Local energies for the spin-1/2 XXZ model on a graph of seven sites and 14 bonds

The bonds ⟨ij⟩ are 1–2, 1–3, 1–4, 2–3, 2–4, 2–5, 2–6, 3–4, 3–5, 3–6, 4–5, 4–6, 5–7, 6–7. H = Σ J [Δ SᵢᶻSⱼᶻ − SᵢˣSⱼˣ − SᵢʸSⱼʸ], in the sector whose total Sᶻ is N below its maximum. Enclose the lowest eigenvalue E₀ for
  (a) N = 2; J = 4; Δ = 2
  (b) N = 2; J = 4 on 2–3, 2–4, 3–4, 5–7, 6–7 and 16 elsewhere; Δ = 1
  (c) N = 2; J = 4; Δ = 1

Bounds are rounded outwards (lower ones down, upper ones up). Percentages come from the rounded numbers as printed.

(a) No off-diagonal element is positive, so by Perron–Frobenius some ground state is nonnegative and has every symmetry. Up to the site permutations (2 3 4), (2 3) and (5 6), the amplitudes (with their weights) are ψ₁ on ↓↓↑↑↑↑↑ (3), ψ₂ on ↓↑↑↑↓↑↑ (2), ψ₃ on ↓↑↑↑↑↑↓ (1), ψ₄ on ↑↓↓↑↑↑↑ (3), ψ₅ on ↑↓↑↑↓↑↑ (6), ψ₆ on ↑↓↑↑↑↑↓ (3), ψ₇ on ↑↑↑↑↓↓↑ (1), ψ₈ on ↑↑↑↑↓↑↓ (2). The weight w counts the configurations that share an amplitude. H is symmetric for the squared norm Σ wψ², and ⟨H⟩ = Σ wψ(Hψ)/Σ wψ². On the amplitudes, H acts as
  (Hψ)₁ = −4ψ₂ − 4ψ₄
  (Hψ)₂ = −6ψ₁ − 2ψ₃ − 6ψ₅
  (Hψ)₃ = −4ψ₂ + 8ψ₃ − 6ψ₆
  (Hψ)₄ = −4ψ₁ − 8ψ₄ − 8ψ₅
  (Hψ)₅ = −2ψ₂ − 4ψ₄ − 4ψ₅ − 2ψ₆ − 2ψ₇
  (Hψ)₆ = −2ψ₃ − 4ψ₅ − 4ψ₆ − 4ψ₈
  (Hψ)₇ = −12ψ₅ − 4ψ₇ − 4ψ₈
  (Hψ)₈ = −6ψ₆ − 2ψ₇ + 12ψ₈
The row sums are −8, −14, −2, −20, −14, −14, −20, 4, so E₀ ≥ −20 (Gershgorin).

For any positive ψ, the lowest level is a weighted average of the entry-by-entry ratios Hψ/ψ, as the overlap of ψ with that nonnegative ground state shows. So the least ratio is a lower bound (Barta), while ⟨H⟩ is an upper bound. ψ = (3, 3, 2, 6, 4, 3, 5, 2) gives Hψ = (−36, −46, −14, −92, −62, −40, −76, −4), with ratios of about −12, −15.33, −7, −15.33, −15.5, −13.33, −15.2, −2. The least gives E₀ ≥ −31/2 = −15.5, and ⟨H⟩ = (−324 − 276 − 28 − 1656 − 1488 − 360 − 380 − 16)/(27 + 18 + 4 + 108 + 96 + 27 + 25 + 8) = −4528/313 ≤ −14.4664.

ψ = (6, 7, 3, 15, 10, 5, 12, 2) gives Hψ = (−88, −102, −34, −224, −148, −74, −176, −30), with ratios of about −14.67, −14.57, −11.33, −14.93, −14.8, −14.8, −14.67, −15. The least gives E₀ ≥ −15, and ⟨H⟩ = (−1584 − 1428 − 102 − 10080 − 8880 − 1110 − 2112 − 120)/(108 + 98 + 9 + 675 + 600 + 75 + 144 + 8) ≤ −14.8025.

Hence −15 ≤ E₀ ≤ −14.8025, a gap of 1.8% of the trial energy's depth below the best unsymmetrized configuration (at −4). Numerically (uncertified) E₀ ≈ −14.8072, so the lower bound has 98% of the slack.

(b) Now
  (Hψ)₁ = ψ₁ − 16ψ₂ − 16ψ₄
  (Hψ)₂ = −24ψ₁ − 9ψ₂ − 2ψ₃ − 24ψ₅
  (Hψ)₃ = −4ψ₂ + 13ψ₃ − 24ψ₆
  (Hψ)₄ = −16ψ₁ − 15ψ₄ − 32ψ₅
  (Hψ)₅ = −8ψ₂ − 16ψ₄ − ψ₅ − 2ψ₆ − 8ψ₇
  (Hψ)₆ = −8ψ₃ − 4ψ₅ + 5ψ₆ − 16ψ₈
  (Hψ)₇ = −48ψ₅ − 11ψ₇ − 4ψ₈
  (Hψ)₈ = −24ψ₆ − 2ψ₇ + 15ψ₈
The row sums are −31, −59, −15, −63, −35, −23, −63, −11, so E₀ ≥ −63.

ψ = (4, 5, 1, 6, 4, 1, 6, 1) gives Hψ = (−172, −239, −31, −282, −190, −35, −262, −21), with ratios of about −43, −47.8, −31, −47, −47.5, −35, −43.67, −21. The least gives E₀ ≥ −239/5 = −47.8, and ⟨H⟩ = (−2064 − 2390 − 31 − 5076 − 4560 − 105 − 1572 − 42)/(48 + 50 + 1 + 108 + 96 + 3 + 36 + 2) = −1980/43 ≤ −46.0465.

ψ = (8, 11, 2, 13, 9, 2, 13, 2) gives Hψ = (−376, −511, −66, −611, −413, −74, −583, −44), with ratios of about −47, −46.45, −33, −47, −45.89, −37, −44.85, −22. The least gives E₀ ≥ −47, and ⟨H⟩ = (−9024 − 11242 − 132 − 23829 − 22302 − 444 − 7579 − 176)/(192 + 242 + 4 + 507 + 486 + 12 + 169 + 8) ≤ −46.1283.

Hence −47 ≤ E₀ ≤ −46.1283, a gap of 2.5% of the trial energy's depth below the best unsymmetrized configuration (at −11). Numerically E₀ ≈ −46.2594, so the lower bound has 85% of the slack.

(c) Now
  (Hψ)₁ = −2ψ₁ − 4ψ₂ − 4ψ₄
  (Hψ)₂ = −6ψ₁ − 2ψ₃ − 6ψ₅
  (Hψ)₃ = −4ψ₂ + 4ψ₃ − 6ψ₆
  (Hψ)₄ = −4ψ₁ − 6ψ₄ − 8ψ₅
  (Hψ)₅ = −2ψ₂ − 4ψ₄ − 4ψ₅ − 2ψ₆ − 2ψ₇
  (Hψ)₆ = −2ψ₃ − 4ψ₅ − 4ψ₆ − 4ψ₈
  (Hψ)₇ = −12ψ₅ − 2ψ₇ − 4ψ₈
  (Hψ)₈ = −6ψ₆ − 2ψ₇ + 6ψ₈
The row sums are −10, −14, −6, −18, −14, −14, −18, −2, so E₀ ≥ −18.

ψ = (3, 4, 2, 5, 4, 3, 5, 2) gives Hψ = (−42, −46, −26, −74, −60, −40, −66, −16), with ratios of about −14, −11.5, −13, −14.8, −15, −13.33, −13.2, −8. The least gives E₀ ≥ −15, and ⟨H⟩ = (−378 − 368 − 52 − 1110 − 1440 − 360 − 330 − 64)/(27 + 32 + 4 + 75 + 96 + 27 + 25 + 8) = −293/21 ≤ −13.9523.

ψ = (9, 10, 5, 17, 13, 8, 14, 4) gives Hψ = (−126, −142, −68, −242, −184, −110, −200, −52), with ratios of about −14, −14.2, −13.6, −14.24, −14.15, −13.75, −14.29, −13. The least gives E₀ ≥ −100/7 ≥ −14.2858, and ⟨H⟩ = (−3402 − 2840 − 340 − 12342 − 14352 − 2640 − 2800 − 416)/(243 + 200 + 25 + 867 + 1014 + 192 + 196 + 32) ≤ −14.1321.

Hence −14.2858 ≤ E₀ ≤ −14.1321, a gap of 1.3% of the trial energy's depth below the best unsymmetrized configuration (at −2). Numerically E₀ ≈ −14.1359, so the lower bound has 98% of the slack.